Bounds from concavity in the symmetric periodic Anderson model on the chain with third-neighbour bonds at n = 2

Spin-½ electrons move on an infinite one-dimensional lattice. Each site i also has a second orbital, labelled i′. The bonds are of two types:
  α (first neighbours): j–(j+1), with t = 1
  β (third neighbours): j–(j+3), with t = −0.2
Each site has four bonds.

  H = −Σ_bonds t T_ij + Σ_sites [(U₂/2) q_i′² − v T_ii′],

with T_ij = Σ_σ (c†_iσ c_jσ + h.c.) and q_i = n_i − 1. Here U₂ = 4 and v = 0.75. There are n = 2 electrons per site, and e is the ground-state energy per site. What do energy bounds at other values of v prove about w = ⟨∂H/∂v⟩ per site, in any ground state at v = 0.75?

Bounds on e and w are rounded outwards (lower ones down, upper ones up), and a tiny safety margin can shift even round values. Gaps come from the printed numbers.

Here w = −⟨T_ii′⟩, averaged over equivalent terms. The ground state at v = 0.75 is a trial state at any other v, so e(v) ≤ e(0.75) + (v − 0.75)w. A lower bound at a larger v therefore limits w from below, and one at a smaller v from above.

Lower bounds come from Anderson's argument. In a symmetry-averaged state equivalent terms have equal means, so one cell of H has the same mean as any cluster operator h with the same total coefficient for each type of term. That mean is at least the lowest level of h over all particle numbers, or the sum of these if several clusters share h. The coefficients are optimized on the sites 0 1 (I) and 0 3 (II), and then on 0 1 2 4, there with T_ij and S_i·S_j allowed on further pairs (S_i the spin at i), in 90 s a point. Upper bounds are from matrix-product states of bond dimension up to 56. The gap between the two is given relative to the energy that the upper bound gains over uncorrelated sites, filled at random so as to minimize just the on-site terms.

At v = 0.75, with sites numbered from 1 as listed, the coefficients on two sites round to
  h on I = −0.62(T_11′ + T_22′)/2 − T_12 + 1.67(q_1′² + q_2′²)/2.
  h on II = −0.13(T_11′ + T_22′)/2 + 0.2 T_12 + 0.33(q_1′² + q_2′²)/2.
With 0, 1, 2, … electrons the lowest levels are about 1.67, 0.43, −0.77, −1.56, −2.119, −1.56, −0.77, 0.43, 1.67 on I; 0.33, 0.08, −0.16, −0.32, −0.427, −0.32, −0.16, 0.08, 0.33 on II. The proved minima give e ≥ −2.1186 − 0.4266 ≥ −2.546. A separate certificate, not shown, has less rounded coefficients, and its own minima over all particle numbers give −2.545.

At v = 1.5, the coefficients on two sites round to
  h on I = −1.25(T_11′ + T_22′)/2 − T_12 + 1.67(q_1′² + q_2′²)/2.
  h on II = −0.25(T_11′ + T_22′)/2 + 0.2 T_12 + 0.33(q_1′² + q_2′²)/2.
The levels are about 1.67, 0.12, −1.35, −2.21, −2.625, −2.21, −1.35, 0.12, 1.67 on I; 0.33, 0.02, −0.27, −0.44, −0.526, −0.44, −0.27, 0.02, 0.33 on II. The proved minima give e ≥ −2.6250 − 0.5259 ≥ −3.151.

The table's other lower bounds, including all those on 4 sites, come from separate certificates that are not shown. Unless stated otherwise, what follows uses the better lower bound in each row.
v | lower bound, 2 sites | lower bound, 4 sites | upper bound | uncorrelated sites | gap
0 | −2.401 | −1.470 | – | – | –
0.1875 | −2.409 | −1.481 | – | – | –
0.375 | −2.434 | −1.514 | −1.403 | −0.250 | 9.6%
0.5625 | −2.478 | −1.576 | – | – | –
0.75 | −2.545 | −1.676 | −1.572 | −0.803 | 14%
1.125 | −2.774 | −2.022 | – | – | –
1.5 | −3.151 | −2.553 | −2.522 | −2.162 | 8.6%
2.25 | −4.252 | −3.857 | – | – | –
3 | −5.561 | −5.265 | – | – | –

The chords from v = 0.75 are:
  to 0: w ≤ (−1.572 + 1.470)/0.75 ≤ −0.136
  to 0.1875: w ≤ (−1.572 + 1.481)/0.5625 ≤ −0.161
  to 0.375: w ≤ (−1.572 + 1.514)/0.375 ≤ −0.154
  to 0.5625: w ≤ (−1.572 + 1.576)/0.1875 ≤ 0.022
  to 1.125: w ≥ (−2.022 + 1.572)/0.375 ≥ −1.200
  to 1.5: w ≥ (−2.553 + 1.572)/0.75 ≥ −1.308
  to 2.25: w ≥ (−3.857 + 1.572)/1.5 ≥ −1.524
  to 3: w ≥ (−5.265 + 1.572)/2.25 ≥ −1.642
So −1.200 ≤ w ≤ −0.161, from v = 1.125 and 0.1875. The trial state has −0.699 (uncertified). With two sites the range is −1.773 to 1.106. The short chord to 0.5625 is not the best, and over so small a step the gap 0.104 amounts to 0.55 in w.

At v = 0.375 the best chords go to 0.75 and 0: w ≥ (−1.676 + 1.403)/0.375 ≥ −0.728 and w ≤ (−1.403 + 1.470)/0.375 ≤ 0.179, against −0.260 in the trial state.
At v = 1.5 the best chords go to 2.25 and 1.125: w ≥ (−3.857 + 2.522)/0.75 ≥ −1.780 and w ≤ (−2.522 + 2.022)/0.375 ≤ −1.333, against −1.633 in the trial state.
Thus w falls by at least 0.605 from v = 0.375 to 1.5. Concavity also fills in the table: e(0.9375) is at least the average of −1.676 and −2.022, so at least −1.849, and at most −1.572 + 0.1875 × (−0.161) ≤ −1.602.